Bounding an observable with 2-RDM conditions: one C–H σ bond and two C–N σ bonds of the molecule CN(F)CF with its C1–N bond stretched to 3.15 Å

The molecule C₂H₅F₂N (SMILES CN(F)CF, with its heavy atoms numbered from the left), with its C1–N bond stretched from 1.44 to 3.15 Å. Bond lengths in Å: N–C4 1.42; C1–H7 1.09. We keep 6 electrons in 6 atom-centred combinations of RHF/6-31G orbitals, and freeze the other 36. They are 1 = sp(N→C4), 2 = sp(C4→N), 3 = sp(C1→H7), 4 = s(H7), 5 = p(C1→N), 6 = sp(N→C1).

H = Σ h_pq E_pq + ½ Σ (pq|rs)(E_pq E_rs − δ_qr E_ps), where E_pq = a_p†a_q + b_p†b_q, and a and b annihilate up and down electrons. Our bounds are for this finite model, defined by these rounded integrals, with h_pq = h_qp, (pq|rs) = (qp|rs) = (rs|pq) and all others zero. Repulsion integrals under 2 were replaced by their mean field. All energies are in millihartree.
h11 = −2567, h22 = −1933, h33 = −1934, h44 = −1595, h55 = −1818, h66 = −2279, h12 = −537, h15 = 7, h16 = −130, h23 = −1, h24 = −1, h25 = 1, h26 = −98, h34 = −429, h35 = −72, h36 = 5, h45 = 24, h46 = −1, h56 = −6
(11|11) = 956, (11|22) = 525, (11|33) = 158, (11|44) = 136, (11|55) = 187, (11|66) = 667, (22|22) = 787, (22|33) = 136, (22|44) = 116, (22|55) = 159, (22|66) = 397, (33|33) = 798, (33|44) = 493, (33|55) = 572, (33|66) = 181, (44|44) = 829, (44|55) = 353, (44|66) = 151, (55|55) = 570, (55|66) = 214, (66|66) = 668
(12|12) = 15, (16|16) = 66, (26|26) = 9, (34|34) = 13, (35|35) = 60, (45|45) = 6, (56|56) = 4
(11|12) = 19, (11|15) = 4, (11|16) = 23, (11|25) = −3, (11|26) = 5, (11|35) = 9, (11|45) = 4, (11|56) = −13, (22|12) = 30, (22|16) = 19, (22|25) = −5, (22|26) = −7, (22|35) = 5, (22|45) = 3, (22|56) = 2, (33|15) = 5, (33|26) = 5, (33|34) = 7, (33|35) = 6, (33|56) = −21, (44|14) = 2, (44|26) = 4, (44|34) = 26, (44|35) = −5, (44|45) = −24, (44|46) = −5, (44|56) = −8, (55|15) = 3, (55|16) = 3, (55|26) = 7, (55|34) = −9, (55|35) = 16, (55|36) = −2, (55|45) = 10, (55|56) = −15, (66|16) = 37, (66|26) = 14, (66|35) = 11, (66|45) = 6, (66|56) = −11
(12|16) = 3, (15|16) = −3, (16|25) = 2, (16|26) = 7, (25|26) = 2, (34|45) = −3, (35|36) = −5, (35|45) = 2

We want two-sided bounds on A = E65², twice the amplitude for moving a pair from p(C1→N) to sp(N→C1), in the lowest singlet. Which conditions matter for it? The variational 2-RDM (two-electron reduced density matrix) lower bound, or bootstrap, is a semidefinite program. Its unknowns are the one- and two-body moments (expectation values), and it minimizes ⟨H⟩ under conditions that the true state meets. The moments that it finds, the minimizer, need not be those of any state. They can be taken real, and averaged over spin rotations. We start with the sum rules ⟨N⟩ = 6, ⟨E_pq N⟩ = 6⟨E_pq⟩ and ⟨S²⟩ = 0, and with ⟨O†O⟩ ≥ 0 for every O that removes two electrons (the P condition), adds two (Q) or moves one (G). To bound A, we minimize ⟨A⟩ or ⟨−A⟩ instead, with the ceiling ⟨H⟩ ≤ −9391.23, which is just above the energy of the trial state. At each step we try further conditions, going on to larger ones, up to a limit, if none gains much. We shortlist them by their results, and from that list keep the cheapest that narrows the range at least half as much as the best. Tables also give the gain in the energy bound.

For orbital 1, say, α1 = a1†a1, β1 = b1†b1, α1′ = 1 − α1, n1 = E11, m1 = 2 − n1, q1 = n1 − 1, S1 is its spin, and s1 projects on single occupation. A configuration lists the number of electrons in each orbital. We compare with a trial state, here the lowest singlet eigenvector, at −9391.241. Its main configurations, with their weights rounded down, are 111111 26.2%, 201111 14.4%, 112011 11.5%, 110211 6.9%, 202011 6.3%, 021111 6.0%. Numbers are computed in floating point unless they are called proved. Proved bounds are rounded outwards. Unproved energies and gains can be off by 1 in their last digit, as we round them so that they add up. Working uses the printed numbers, an expectation value given without working uses the unrounded moments, and a 0 may be a small number rounded.

The trial state has ⟨A⟩ = 0.0917. Adding λA to H, made Hermitian, would change its energy by λ⟨A⟩ − ½χλ² to second order, with χ = 0.484 per hartree. So actual states with a small extra energy g can shift ⟨A⟩ by about √(2χg). P, Q and G bound the energy by −9397.140, which is g = 5.910 below the ceiling, and that suggests a range of ±0.0756. Diagonalizing H + λA for all λ shows that actual singlet states within that g shift it by −0.0718 and +0.0836 at most.

Step 1. The range is 0.0083 to 0.1723, a width of 0.1640. We always look at the end that is further from the trial state's value. Here that is the lower end, the minimizer of ⟨A⟩. We show a few of the moments, rounded, in units of 10⁻⁴. We mostly pick ones that differ a lot from the trial state's, or that A or a test below depends on.
moment | meaning | trial state | minimizer
q5 | excess electrons in p(C1→N) | −1469 | −1924
q6 | excess electrons in sp(N→C1) | 1658 | 2105
q3q5 | excess electrons in sp(C1→H7) times excess electrons in p(C1→N) | −385 | −572
E65 | an electron from p(C1→N) to sp(N→C1) | 6516 | 5567
E53² | a pair from sp(C1→H7) to p(C1→N) | −76 | −190
E65² | a pair from p(C1→N) to sp(N→C1) | 917 | 83
E65n6 | an electron from p(C1→N) to sp(N→C1), times electrons in sp(N→C1) | 5017 | 5388
Against the trial state, the minimizer changes the terms of H that move no electrons by −22.87. Among the others, it saves most on moving a pair from sp(C1→H7) to p(C1→N) (−0.68), then a pair from sp(N→C4) to sp(N→C1) (−0.40), then a pair from p(C1→N) to sp(N→C1) (−0.33).

In the first two steps we search separately for broken equations ⟨[H, E_pq]⟩ = 0, and may reserve a numbered test for one of them, even if other kinds of test promise more. To find the other numbered tests, we scan thousands of simple inequalities at the minimizer, and pick a few that it breaks, favouring short ones with a large estimated gain.

(1) An eigenstate's energy doesn't change to first order when sp(N→C1) is rotated into p(C1→N), so ⟨[H, E56]⟩ = 0. We write out the commutator's largest terms, with the moments as plain numbers, and add the others last.
⟨[H, E56]⟩ = ⟨684 E65 − 446 E65n6 − 348 E65m5 + 391 E65q3 − 480 E65q1 − 238 E65q2 + 60 E35E63 + …⟩ = 684(0.5567) − 446(0.5388) − 348(0.5372) + 391(0.1172) − 480(0.0638) − 238(−0.0937) + 60(−0.3569) + (−43.81) ≈ −74.19, which is impossible.

(2) X = α3 + β3 + α4 + β4 + β5 − 2 takes integer values, so X(X − 1) ≥ 0.
⟨½X(X − 1)⟩ = ⟨3 − 2 α3 − 2 β3 − 2 α4 − 2 β4 − 2 β5 + α3β3 + α3α4 + β3α4 + α3β4 + β3β4 + α3β5 + β3β5 + α4β4 + α4β5 + β4β5⟩ = 30000 − 2(5633) − 2(5633) − 2(4366) − 2(4366) − 2(4038) + 2691 + 18 + 2952 + 2952 + 18 + 2077 + 2308 + 1398 + 1931 + 1685 = −42, which is impossible. The trial state gives 3.7.

(3) X = −q3 − q4 − q5, or 3 less the electrons in sp(C1→H7), s(H7) and p(C1→N), takes integer values, so X² ≥ X.
⟨X⟩ = ⟨−q3 − q4 − q5⟩ = −1266 − (−1268) − (−1924) = 1926
⟨X²⟩ = ⟨3 − s3 − s4 − s5 + 2 q3q4 + 2 q3q5 + 2 q4q5⟩ = 30000 − 5883 − 5936 − 8041 + 2(−4059) + 2(−572) + 2(425) = 1728
⟨½X(X − 1)⟩ = ½(1728) − ½(1926) = −99, which is impossible. The trial state gives 152.

Erdahl's T1 condition is ⟨O†O + OO†⟩ ≥ 0 for any sum O of products of three annihilators. The three-body terms cancel. T2 is like T1, but for products of a creator followed by two annihilators. Three sets in braces give the orbitals for each of O's three factors. Doublet or quartet limits O to that spin. We can ask that a few orbitals have a positive reduced density matrix, with only the electron numbers and spins that the other orbitals can complete. Its higher moments are new unknowns, shared with any other condition on those orbitals. The Brillouin conditions are ⟨[H, E_pq]⟩ = 0, which holds in any eigenstate.
A condition's cost is its number of Lagrange multipliers: one for an equation or inequality, and r(r + 1)/2 for each spin block with r rows, which makes 2034 for P, Q and G.
To search for good orbitals for a type of condition, we estimate the gains of many choices for the end that we look at, solve with up to three of the most promising, and list the best for that end. Other candidates may just take the orbitals of a numbered test. In all we solve with 14 conditions, and list 8.
condition | cost | energy gain | least ⟨A⟩ | greatest ⟨A⟩ | width
(1) alone | 1 | 0.000 | 0.0301 | 0.1589 | 0.1288
Brillouin conditions | 15 | 0.000 | 0.0305 | 0.1573 | 0.1268
(3) for every choice of orbitals | 20 | 0.000 | 0.0196 | 0.1723 | 0.1527
doublet T2 on {5,6}†{3,4}{3,4} | 36 | 1.263 | 0.0205 | 0.1648 | 0.1443
T2 on {5,6}†{2}{1,6} | 46 | 1.736 | 0.0264 | 0.1607 | 0.1343
(2) for every choice of orbitals | 60 | 1.098 | 0.0246 | 0.1665 | 0.1419
density matrix of {3,4,5} | 105 | 3.486 | 0.0444 | 0.1449 | 0.1005
doublet T1 on {3,4}{5,6}{3,4,5} | 105 | 2.766 | 0.0365 | 0.1526 | 0.1161
The Brillouin conditions close 0% of the energy gap, but 23% of the range. We keep (1) alone.

Step 2. We look at the upper end, the minimizer of ⟨−A⟩.
moment | meaning | trial state | minimizer
s5 | p(C1→N) singly occupied | 8218 | 7048
q3q5 | excess electrons in sp(C1→H7) times excess electrons in p(C1→N) | −385 | −680
q3q6 | excess electrons in sp(C1→H7) times excess electrons in sp(N→C1) | 373 | 668
E65 | an electron from p(C1→N) to sp(N→C1) | 6516 | 7724
E65² | a pair from p(C1→N) to sp(N→C1) | 917 | 1589

(4) X = α3 + α4 − β6 takes integer values, so X(X − 1) ≥ 0.
⟨½X(X − 1)⟩ = ⟨β6 + α3α4 − α3β6 − α4β6⟩ = 6302 + 17 − 3745 − 2597 = −23, which is impossible. The trial state gives 3.9.

(5) This tests the spins and occupations of sp(C1→H7), s(H7) and p(C1→N) with the T1 operators u = a3a4b5 and v = a3b4a5, writing (u,v) for ⟨u†v + vu†⟩.
(u,u) = ⟨α3α4β5 + α3′α4′β5′⟩ = ⟨1 − α3 − α4 − β5 + α3α4 + α3β5 + α4β5⟩ = 10000 − 5649 − 4352 − 3790 + 17 + 1948 + 1814 = −12, which is already impossible
(v,v) = ⟨α3β4α5 + α3′β4′α5′⟩ = ⟨1 − α3 − β4 − α5 + α3β4 + α3α5 + β4α5⟩ = 10000 − 5649 − 4352 − 3790 + 2928 + 2151 + 1814 = 3102
(u,v) = ⟨−a4†b5†b4a5⟩ = −202
For O = 14u + v, (O,O) = 196(−12) + 3102 + 28(−202) = −4906, which is impossible. The trial state gives 714.

Braces limit O to some orbitals. A triangle inequality says that the probabilities of an occupation pattern on three spin orbitals and of its opposite have a nonnegative sum.
We solve with 12 conditions, and list 8.
condition | cost | energy gain | least ⟨A⟩ | greatest ⟨A⟩ | width
(4) alone | 1 | 0.524 | 0.0340 | 0.1549 | 0.1209
Brillouin conditions | 15 | 0.000 | 0.0305 | 0.1573 | 0.1268
quartet T2 on {6}†{1,3,4}{2,3,4} | 21 | 0.555 | 0.0341 | 0.1547 | 0.1206
T1 on {3,4,5} | 37 | 3.119 | 0.0501 | 0.1392 | 0.0891
T2 on {1,2} | 39 | 0.000 | 0.0301 | 0.1589 | 0.1288
(4) for every choice of orbitals | 60 | 0.524 | 0.0345 | 0.1549 | 0.1204
all triangle inequalities | 440 | 1.118 | 0.0398 | 0.1523 | 0.1125
T1 on {1,5}{1,2,4}{1,3,6} | 513 | 3.540 | 0.0577 | 0.1376 | 0.0799
The Brillouin conditions close 0% of the energy gap, and 2% of the range. We keep T1 on {3,4,5}.

Step 3. We look at the upper end, the minimizer of ⟨−A⟩. The unit is now 10⁻⁵.
moment | meaning | trial state | minimizer
s5 | p(C1→N) singly occupied | 82183 | 74965
S1·S5 | spin correlation of sp(N→C4) and p(C1→N) | −3199 | −3679
E65 | an electron from p(C1→N) to sp(N→C1) | 65164 | 74671
E65² | a pair from p(C1→N) to sp(N→C1) | 9171 | 13924
E61m1 | an electron from sp(N→C4) to sp(N→C1), times holes in sp(N→C4) | 3260 | 2566

(6) X = α1 + α2 + α5 − 1 takes integer values, so X(X − 1) ≥ 0.
⟨½X(X − 1)⟩ = ⟨1 − α1 − α2 − α5 + α1α2 + α1α5 + α2α5⟩ = 100000 − 57549 − 41449 − 39800 + 141 + 22210 + 16425 = −22, which is impossible. The trial state gives 7.6.

(7) This tests the amplitude for moving an electron from sp(N→C4) to sp(N→C1) with the T1 operators u = a1a2b6, v = a1b1a2 and w = a2a6b6.
(u,u) = ⟨α1α2β6 + α1′α2′β6′⟩ = ⟨1 − α1 − α2 − β6 + α1α2 + α1β6 + α2β6⟩ = 140
(v,v) = ⟨α1β1α2 + α1′β1′α2′⟩ = ⟨1 − α1 − β1 − α2 + α1β1 + α1α2 + β1α2⟩ = 528
(w,w) = ⟨α2α6β6 + α2′α6′β6′⟩ = ⟨1 − α2 − α6 − β6 + α2α6 + α2β6 + α6β6⟩ = 12372
(u,v) = ⟨b6†b1 − b6†b1α1 − b6†b1α2⟩ = −301
(u,w) = ⟨a6†a1 − a6†a1α2 − a6†a1β6⟩ = 1428
(v,w) = ⟨a6†b6†b1a1⟩ = −497
For O = 10u + 4v − w, (O,O) = 100(140) + 16(528) + 12372 + 80(−301) − 20(1428) − 8(−497) = −13844, which is impossible. The trial state gives 4508.

We solve with 14 conditions, and list 9.
condition | cost | energy gain | least ⟨A⟩ | greatest ⟨A⟩ | width
(7) with any coefficients | 6 | 0.457 | 0.0558 | 0.1371 | 0.0813
T1 on {2}{1,6}{1,6} | 11 | 0.489 | 0.0567 | 0.1370 | 0.0803
Brillouin conditions | 15 | 0.012 | 0.0506 | 0.1383 | 0.0877
T2 on {1,2} | 39 | 0.000 | 0.0501 | 0.1392 | 0.0891
quartet T2 on {1,2,6} | 45 | 0.287 | 0.0516 | 0.1357 | 0.0841
density matrix of {1,2,5} | 105 | 0.584 | 0.0557 | 0.1339 | 0.0782
density matrices of {1,2,5}, {1,2,6} and {3,4,5} | 315 | 1.689 | 0.0658 | 0.1211 | 0.0553
all triangle inequalities | 440 | 0.018 | 0.0508 | 0.1391 | 0.0883
T1 on {2,5}{1,4,6}{2,3,5,6} | 686 | 1.364 | 0.0645 | 0.1265 | 0.0620
We keep the density matrices of {1,2,5}, {1,2,6} and {3,4,5}.

Step 4. We look at the upper end, the minimizer of ⟨−A⟩. The unit is now 10⁻⁴.
moment | meaning | trial state | minimizer
s5 | p(C1→N) singly occupied | 8218 | 7759
s6 | sp(N→C1) singly occupied | 8042 | 7589
S1·S6 | spin correlation of sp(N→C4) and sp(N→C1) | 201 | 188
E65 | an electron from p(C1→N) to sp(N→C1) | 6516 | 7169
E65² | a pair from p(C1→N) to sp(N→C1) | 917 | 1211

(8) This tests the amplitude for moving an electron from s(H7) to sp(N→C1) with the T1 operators u = a1a2a6 and v = a1a2a4.
(u,u) = ⟨α1α2α6 + α1′α2′α6′⟩ = ⟨1 − α1 − α2 − α6 + α1α2 + α1α6 + α2α6⟩ = 10000 − 5756 − 4138 − 6012 + 15 + 3439 + 2452 = 0
(v,v) = ⟨α1α2α4 + α1′α2′α4′⟩ = ⟨1 − α1 − α2 − α4 + α1α2 + α1α4 + α2α4⟩ = 10000 − 5756 − 4138 − 4381 + 15 + 2529 + 1804 = 73
(u,v) = ⟨−a6†a4 + a6†a4α1 + a6†a4α2⟩ = −(−176) + (−100) + (−87) = −11
For O = 10u + v, (O,O) = 100(0) + 73 + 20(−11) = −147, which is impossible. The trial state gives 72.

We solve with 20 conditions, and list 10. From a long list like this one we also drop some at random, but never the best of all for that end.
condition | cost | energy gain | least ⟨A⟩ | greatest ⟨A⟩ | width
Brillouin conditions | 15 | 0.062 | 0.0672 | 0.1200 | 0.0528
density matrix of {1,5,6} | 105 | 0.109 | 0.0667 | 0.1180 | 0.0513
T1 on {1,2,4,6} | 220 | 0.068 | 0.0666 | 0.1205 | 0.0539
doublet T1 on {3,5}{3,4,6}{1,3,4,6} | 351 | 0.252 | 0.0699 | 0.1183 | 0.0484
density matrix of {2,3,5,6} | 860 | 0.709 | 0.0761 | 0.1082 | 0.0321
density matrix of {1,2,4,6} | 860 | 0.107 | 0.0671 | 0.1197 | 0.0526
T1 on {1,2,4,5,6} | 875 | 0.352 | 0.0718 | 0.1163 | 0.0445
T2 on {1,3,4,5,6}†{3,4}{3,4,5,6} | 2155 | 0.251 | 0.0700 | 0.1185 | 0.0485
doublet T1 | 2485 | 0.569 | 0.0752 | 0.1126 | 0.0374
all of T1 | 2695 | 0.574 | 0.0752 | 0.1125 | 0.0373
We keep the density matrix of {2,3,5,6}.

T2′ extends T2 by letting each of its two squares add its own single annihilators, on any of the same orbitals, to O.
For comparison, we add whole conditions to P, Q and G in place of ours.
condition | cost | energy gap | width | width with the Brillouin conditions too
all of T1 | 2695 | 0.661 | 0.0518 | 0.0415
all of T2′ | 30201 | 0.067 | 0.0173 | 0.0139

For the conditions that we kept, the Lagrange multipliers write A and −A as constants plus terms with nonnegative expectation values (sum-of-squares certificates, too long to print). Rounding them and the trial state, checking in exact arithmetic and rounding the result outwards proves 0.0760 ≤ ⟨A⟩ ≤ 0.1082.